The 4pσ level of NB¹¹⁺ at R = 5 bohr

An electron in ℝ³ has H = −½Δ − 7/r_A − 5/r_B in atomic units, with A and B fixed 5 apart. In ξ = (r_A+r_B)/5 and η = (r_B−r_A)/5, 4pσ has axial angular momentum m = 0, 2 nodes in ξ and one node in η. We enclose the 4pσ eigenvalue E.

Bounds are rounded outwards (lower ones down, upper ones up). Gaps and percentages come from the printed numbers, unless stated otherwise.

At R = 0 the level is the 4p state of charge 12, at −9/2. 3sσ and 4pσ never cross, so at large R they end at −49/18 (n = 3 on A) and −49/32 (n = 4 on A), 4pσ with parabolic numbers n₁ = 2, n₂ = 1.

With E = −(2/25)p², 2r_Ar_B(H−E) splits into
X = −∂(ξ²−1)∂ + p²(ξ²−1) − 60ξ on ξ > 1 and Y = −∂(1−η²)∂ + p²(1−η²) − 10η on |η| < 1.
Let α be X's third eigenvalue, and β Y's second. Both grow with p, and they cancel at the p of 4pσ. So any p and λ with α ≥ λ ≥ −β prove E ≥ −(2/25)p², and the reverse inequalities prove the reverse.

For a lower bound take p = 5.55 and λ = −18.7, and put ν = 60/2p = 200/37 and x = 11.1(ξ−1). Expand in Laguerre functions, f = e^(−x/2) Σ cₖLₖ(x). X is the diagonal 22.2(k+1/2) − ν(ν−1) − 60, plus D†D with D = x d/dx + x/2 − 163/37. D†D is a sum of squares that link neighbouring k. Dropping the squares that reach k ≥ 4 can only lower X + 18.7. It leaves a diagonal tail ≥ 34.7 and this form, exact in the proof and rounded here:
−54.01c₀² − 31.81c₁² − 9.613c₂² + 12.59c₃² + (4.405c₀ + c₁)² + (3.405c₁ + 2c₂)² + (2.405c₂ + 3c₃)².
Gaussian elimination, here and below on the exact form, gives the pivots −34.6 (c₀), −18.7 (c₁), 2.66 (c₂), 2.01 (c₃). Each negative one counts an eigenvalue under λ, and with 2 negative pivots, α ≥ −18.7.

On series Σ (2l+1)uₗPₗ(η) of Legendre polynomials, Y − 18.7 has the form Σ [(2l+1)(l²+l−28.7)uₗ² + 10(l+1)(uₗ−uₗ₊₁)² + 30.8025(l+1)(l+2)(uₗ−uₗ₊₂)²/(2l+3)]. Dropping the squares that reach l ≥ 7 leaves a tail ≥ 27.3 and this symmetric 7×7 band matrix:
l | diagonal | to l+1 | to l+2 | pivot
0 | 1.835 | −10 | −20.54 | 1.84
1 | −13.14 | −20 | −36.96 | −67.6
2 | 9.839 | −30 | −52.80 | 37.3
3 | 58.51 | −40 | −68.45 | 31.2
4 | 148.5 | −50 | −84.01 | 61.5
5 | 192.8 | −60 | – | 41.9
6 | 316.9 | – | – | 86.2
With one negative pivot, β ≥ 18.7 and E ≥ −(2/25)(5.55)² ≥ −2.465.

For an upper bound keep every square, but set the coefficients with k ≥ 4 or l ≥ 7 to zero, which can only raise α and β. At p = 5.5, λ = −19 and ν = 60/11, X + 19 gives
−54.30c₀² − 32.30c₁² − 10.30c₂² + 11.70c₃² + (4.455c₀ + c₁)² + (3.455c₁ + 2c₂)² + (2.455c₂ + 3c₃)² + (1.455c₃)²,
with pivots −34.5 (c₀), −18.8 (c₁), 2.27 (c₂), −1.09 (c₃), so α < −19. Y − 19 gives Σ [(2l+1)(l²+l−29)uₗ² + 10(l+1)(uₗ−uₗ₊₁)² + 30.25(l+1)(l+2)(uₗ−uₗ₊₂)²/(2l+3)]:
l | diagonal | to l+1 | to l+2 | pivot
0 | 1.167 | −10 | −20.17 | 1.17
1 | −14.7 | −20 | −36.3 | −100
2 | 7.024 | −30 | −51.86 | 28.8
3 | 54.52 | −40 | −67.22 | 12.9
4 | 143.4 | −50 | −82.5 | −26.3
5 | 286.0 | −60 | – | 425
6 | 494.4 | – | – | 347
With 2 negative pivots, β < 19 and E < −2.420.

Keeping N Laguerre and L Legendre terms, and tuning p, gives these bounds on E. The spreads are the distances between the two bounds on α, and on β, at the true p.
N | L | α spread | β spread | lower | upper | gap/(−E) | time
0 | 0 | – | – | −4.96 | none | – | 6 ms
4 | 3 | 0.2 | 19 | −3.60 | −2.35 | 51% | 7 ms
4 | 5 | 0.2 | 3 | −2.58 | −2.42 | 6.6% | 8 ms
4 | 7 | 0.2 | 0.1 | −2.448 | −2.432 | 0.66% | 7 ms
5 | 9 | 0.0002 | 0.0009 | −2.435158 | −2.435103 | 0.0023% | 6 ms
6 | 11 | 3×10⁻⁷ | 5×10⁻⁶ | −2.43510929 | −2.43510900 | 1.2×10⁻⁵% | 8 ms
6 | 13 | 3×10⁻⁷ | 2×10⁻⁸ | −2.435109029 | −2.435109014 | 6.2×10⁻⁷% | 9 ms
The first row, with no squares, solves 10p + 30/p − 900/p² = 68. With long cuts but one whole group of squares omitted, the bound is −3.63 without p²(1−η²) (49% too low), −3.58 without 10(1−η) (47% too low) and −2.89 without D†D (19% too low).

Uncertified, the eigenfunctions of X and Y for 4pσ have ⟨ξ⟩ = 1.489, ⟨ξ²⟩ = 2.380, ⟨η⟩ = −0.877 and ⟨η²⟩ = 0.791. So ⟨1/r_A⟩ = (2/5)(1.489 − 0.877)/(2.380 − 0.791) = 0.154, ⟨1/r_B⟩ = (2/5)(1.489 + 0.877)/(2.380 − 0.791) = 0.596. Their unrounded values give ⟨−½Δ⟩ = 1.62 and, by the virial theorem, dE/dR = 0.16.

Stretching NB¹¹⁺ in 4pσ, cuts that reach a gap of 0.01% before rounding give:
R | p | N | L | E
2.5 | 3.1 | 5 | 7 | [−3.1488, −3.1485]
5 | 5.5 | 5 | 8 | [−2.4353, −2.4351]
8 | 8.2 | 5 | 10 | [−2.1067, −2.1064]
12 | 12 | 5 | 15 | [−1.9168, −1.9167]
20 | 19 | 5 | 19 | [−1.7701, −1.7700]
40 | 36 | 5 | 26 | [−1.6536, −1.6534]